Glauber dynamics of a lattice gas on the tetragonal lattice

Every site of the tetragonal lattice (each site has 4 in-plane bonds and 2 interlayer bonds) has a particle (●) or none (○). A configuration's weight has a factor 1/2 per in-plane bond with both ends occupied, 3 per interlayer bond with both ends occupied and 2/3 per particle. At rate 1 each site is redrawn given the rest. Bound the generator's least nonzero decay rate Δ, for all large periodic systems whose sides are multiples of 6 cells.

All bounds and ranges are rounded outwards (lower limits down, upper ones up).

Dobrushin's bound. A one-site difference between two coupled copies heals at rate 1. It spreads to a neighbour no faster than its influence, the total variation by which it changes that neighbour's law. So Δ ≥ 1 − Σ influence. Throughout, outside neighbours are treated as independent, even if shared or adjacent, which only adds cases. A site's law, as one neighbour (the partner) changes, with one row for each value of its odds:
other neighbours | odds ●:○ without the partner | P(●) if the partner is ●, ○ | influence
in-plane bond (largest only):
in-plane ●●●, interlayer ●● | 3:4 | 3/11, 3/7 | 12/77
in-plane ●●○, interlayer ●● | 3:2 | 3/7, 3/5 | 6/35
in-plane ●●○, interlayer ●○ | 1:2 | 1/5, 1/3 | 2/15
in-plane ●○○, interlayer ●● | 3:1 | 3/5, 3/4 | 3/20
in-plane ●○○, interlayer ●○ | 1:1 | 1/3, 1/2 | 1/6
in-plane ●○○, interlayer ○○ | 1:3 | 1/7, 1/4 | 3/28
in-plane ○○○, interlayer ●○ | 2:1 | 1/2, 2/3 | 1/6
in-plane ○○○, interlayer ○○ | 2:3 | 1/4, 2/5 | 3/20
interlayer bond (largest only):
in-plane ●●●●, interlayer ● | 1:8 | 3/11, 1/9 | 16/99
in-plane ●●●○, interlayer ● | 1:4 | 3/7, 1/5 | 8/35
in-plane ●●○○, interlayer ● | 1:2 | 3/5, 1/3 | 4/15
in-plane ●●○○, interlayer ○ | 1:6 | 1/3, 1/7 | 4/21
in-plane ●○○○, interlayer ● | 1:1 | 3/4, 1/2 | 1/4
in-plane ●○○○, interlayer ○ | 1:3 | 1/2, 1/4 | 1/4
in-plane ○○○○, interlayer ● | 2:1 | 6/7, 2/3 | 4/21
in-plane ○○○○, interlayer ○ | 2:3 | 2/3, 2/5 | 4/15
Here 1 − (4·6/35 + 2·4/15) is about −0.22, so it fails.

Pairs. Minus the generator is a sum H of projectors hₓ = 1 − (conditional average over site x), which commute unless adjacent, so H² ≥ H + Σ{h,h′} over bonds. Also {h,h′} ≥ −c(h + h′), with c the two sites' maximal correlation given the rest. The largest distinct values:
bond | their odds without each other | joint weights | c²
in-plane | 3:2, 3:2 | [[9,12], [12,8]] | 72²/(21·20·21·20) = 36/1225
interlayer | 1:2, 1:2 | [[3,2], [2,4]] | 8²/(5·6·5·6) = 16/225
So the largest c on each bond equals the largest influence, and this gains nothing on Dobrushin.

Clusters. A semidefinite program shares the products in H² among the bonds and the connected sets of k sites, so that each set's Σb{h,h′} + Σah is ≥ 0 for every boundary. Then Δ ≥ 1 − Σa, summed over the sets that contain a site.
k | shapes | boundary cases | Δ ≥ (each a constant) | Δ ≥ (each a depends on the neighbours) | unknowns in the latter | seconds
2 | 2 | 133 | fails (≈ −0.22) | fails (≈ −0.065) | 44 | 0.08
3 | 3 | 2070 | fails (≈ −0.18) | fails (≈ −0.036) | 213 | 4

Upper bound. Δ ≤ ⟨H²⟩/⟨H⟩ for any test function. Take Σεₓuₓ, with u = 1, 0 on ●, ○ and ε changing sign across in-plane bonds only. With dₓ = hₓuₓ, the ratio is 1 + 2Σ_bonds Re(ε*ε′)⟨dd′⟩/Σ_sites |ε|²⟨d²⟩. Each average lies between its extremes over all boundary conditions of a surrounding patch:
patch | ⟨d²⟩ | ⟨dd′⟩ in-plane | ⟨dd′⟩ interlayer | Δ ≤
12 sites (0.02 s) | 0.076 to 0.222 | 0.0075 to 0.0342 | −0.057 to −0.0097 | 0.778
14 sites (0.04 s) | 0.079 to 0.219 | 0.0082 to 0.0336 | −0.0568 to −0.01 | 0.759
20 sites (1 s) | 0.093 to 0.211 | 0.0102 to 0.0321 | −0.0546 to −0.0114 | 0.699
Per cell, the last is 1 + (−4·0.0102 − 2·0.0114)/(0.211). So Δ ≤ 0.699, and none of these lower bounds is positive.